An off-centre donor in a parabolic well

The confinement has ω_z = 0.25. In effective atomic units and without spin, H = ½p² + 0.03125(z − 0.5)² − 1/r. Enclose E, the lowest level with L_z = m = 1, in the 3D continuum.

Bounds, including intermediate ones, are rounded outwards (lower ones down, upper ones up). Gaps and percentages come from the printed numbers.

Expanded, H = H₀ − 1/r with H₀ = ½p² + 0.03125z² − 0.03125z + 0.0078125. Its spectrum in the sector starts at E₀ = 0.5·0.25 = 0.125.

Dropping the harmonic terms leaves the Coulomb level n = 2, so E ≥ −1/8. Giving 0.43p² to the attraction puts its level n = 2 at −0.125/0.86. Then H₀ − 0.43p² starts at 0.125·√0.14 ≥ 0.0467. Together, E ≥ −0.0987. From above, the trial function r e^(−λr) with nℓ = 2p has ⟨H⟩ = 0.5λ² − 0.5λ + 0.0078125 + (3/64)/λ², and λ = 0.74 gives E ≤ −0.0027.

To prove E ≥ ε, show that H − ε has no negative eigenvalue. For a share t of the kinetic energy, write H − ε = [t(p² + λ²)/2 − 1/r] + W. The bracket is diagonal in the Sturmians, which are Coulomb functions with the common exponent λ and ⟨1/r⟩ = 1. Its entries are tλn − 1, with n = radial nodes + ℓ + 1, so only the first few are negative. If W ≥ 0, then W ≥ WP(PWP)⁻¹PW for any projector P (Aronszajn), and with P on a few Sturmians that leaves a finite matrix. For one function φ, with w = ⟨s, Wφ⟩ on each Sturmian s, the determinant changes sign, so that one negative eigenvalue is lifted, if ⟨φ, Wφ⟩ + Σw²/(tλn − 1) < 0. Sturmians left out of a table have w = 0.

Take t = 0.51, λ = 0.8 and ε = −0.077. Then H₀ − 0.255p² starts at 0.125·√0.49 ≥ 0.087500. That is at least ε + tλ²/2 = 0.0862, so W ≥ 0. For the single Sturmian φ with nℓ = 2p,
  Wφ = [0.784/r − 0.2351875 + 0.03125z² − 0.03125z]φ.
The table has each operator's element between s and φ at λ = 1. By scaling, w is their sum with the weights −0.2351875/0.8 ≈ −0.29398, 0.03125/0.8³ ≈ 0.061035 and −0.03125/0.8² ≈ −0.048828, plus 0.784 for s = φ.
s (nℓ) | overlap | z² | z | w | tλn − 1 | w²/(tλn − 1)
2p | 2 | 3 | 0 | 0.3791 | −0.184 | −0.7811
3p | −1 | −9/2 | 0 | 0.01932 | 0.224 | 0.0017
3d | 0 | 0 | 3 | −0.1465 | 0.224 | 0.09581
4p | 0 | 9√10/10 | 0 | 0.1737 | 0.632 | 0.04774
4d | 0 | 0 | −√6/2 | 0.05980 | 0.632 | 0.005658
4f | 0 | 8√15/5 | 0 | 0.3782 | 0.632 | 0.2263
5p | 0 | −3√5/10 | 0 | −0.04094 | 1.04 | 0.0016
5f | 0 | −2√30/5 | 0 | −0.1337 | 1.04 | 0.01719
The last column and ⟨φ, Wφ⟩ = 0.3791 add up to −0.0060 < 0. That lifts the bracket's only negative entry, so E ≥ −0.077.

Now P takes all Sturmians with n ≤ N. The upper bound is Rayleigh–Ritz's in the same shells, with its own λ, and both are checked in interval arithmetic.
N | functions | λ | t | lower | upper | gap/binding | seconds, given λ
2 | 1 | 0.85 | 0.46 | −0.077 | −0.002 | 0.44 | 0.02
3 | 3 | 0.65 | 0.64 | −0.061 | −0.015 | 0.27 | 0.03
4 | 6 | 0.9 | 0.37 | −0.055 | −0.0366 | 0.11 | 0.03
6 | 15 | 1 | 0.3 | −0.0469 | −0.0424 | 0.027 | 0.01
8 | 28 | 1 | 0.298 | −0.04470 | −0.04362 | 0.0064 | 0.04
11 | 55 | 1 | 0.297 | −0.04405 | −0.043895 | 9.2e-4 | 0.05
15 | 105 | 1.2 | 0.21 | −0.0439445 | −0.0439338 | 6.3e-5 | 0.06
21 | 210 | 1.5 | 0.14 | −0.04393622 | −0.043936000 | 1.3e-6 | 0.1
29 | 406 | 1.5 | 0.14 | −0.0439360345 | −0.0439360327 | 1.1e-8 | 0.6
The binding energy obeys 0.1689360327 ≤ E₀ − E ≤ 0.1689360345, and relative gaps use its lower end. The earlier lower bounds fall short of the best upper one by 48% (free atom), 32% (shared kinetic energy) and 20% (one-function projection). For a host like InAs (mass 0.023, permittivity 15) the energy unit is 2.78 meV, so this level lies about 0.470 meV below E₀.

Perturbation theory from −1/8 adds 25/128 at first order, and −0.4125 (ℓ = 1), −39/512 (ℓ = 2) and −0.65 (ℓ = 3) at second order. Its total, −1.07, is below the best lower bound by 607% of the binding energy.

Keeping only the lowest angular momenta, at N = 15 and the same λ, with t searched afresh:
max ℓ | its weight in ψ at N = 29 (uncertified) | lower | upper
1 | 0.9119 | −0.104 | −0.010
2 | 0.0157 | −0.076 | −0.017
3 | 0.0610 | −0.055 | −0.0378
4 | 0.0030 | −0.0514 | −0.0395
5 | 0.0066 | −0.0464 | −0.0426

The best Ritz function's moments (uncertified), with the first trial's in brackets, are ⟨1/r⟩ ≈ 0.301 (0.370), ⟨x² + y²⟩ ≈ 18.2 (11.0), ⟨z²⟩ ≈ 1.85 (2.74) and ⟨z⟩ ≈ 0.367 (0).

Other levels, bounded the same way:
sector | level | lower | upper | level − E ≥ | ≤
m = 0 | 1 | −0.46635 | −0.46634 | −0.42242 | −0.42240
m = 2 | 1 | 0.05052 | 0.05054 | 0.09445 | 0.09448

The sector's lowest level of H + gz is concave in g, and its slope is the mean ⟨z⟩. So the chords between lower bounds at ±g and E ≤ −0.0439360327 enclose that mean.
g | lower at g | lower at −g | mean ≥ | ≤
0.009 | −0.0411131236 | −0.0477260949 | 0.31 | 0.43
0.0009 | −0.0436104356 | −0.0442713018 | 0.361 | 0.373
0.00009 | −0.0439030397 | −0.0439691259 | 0.3665 | 0.3678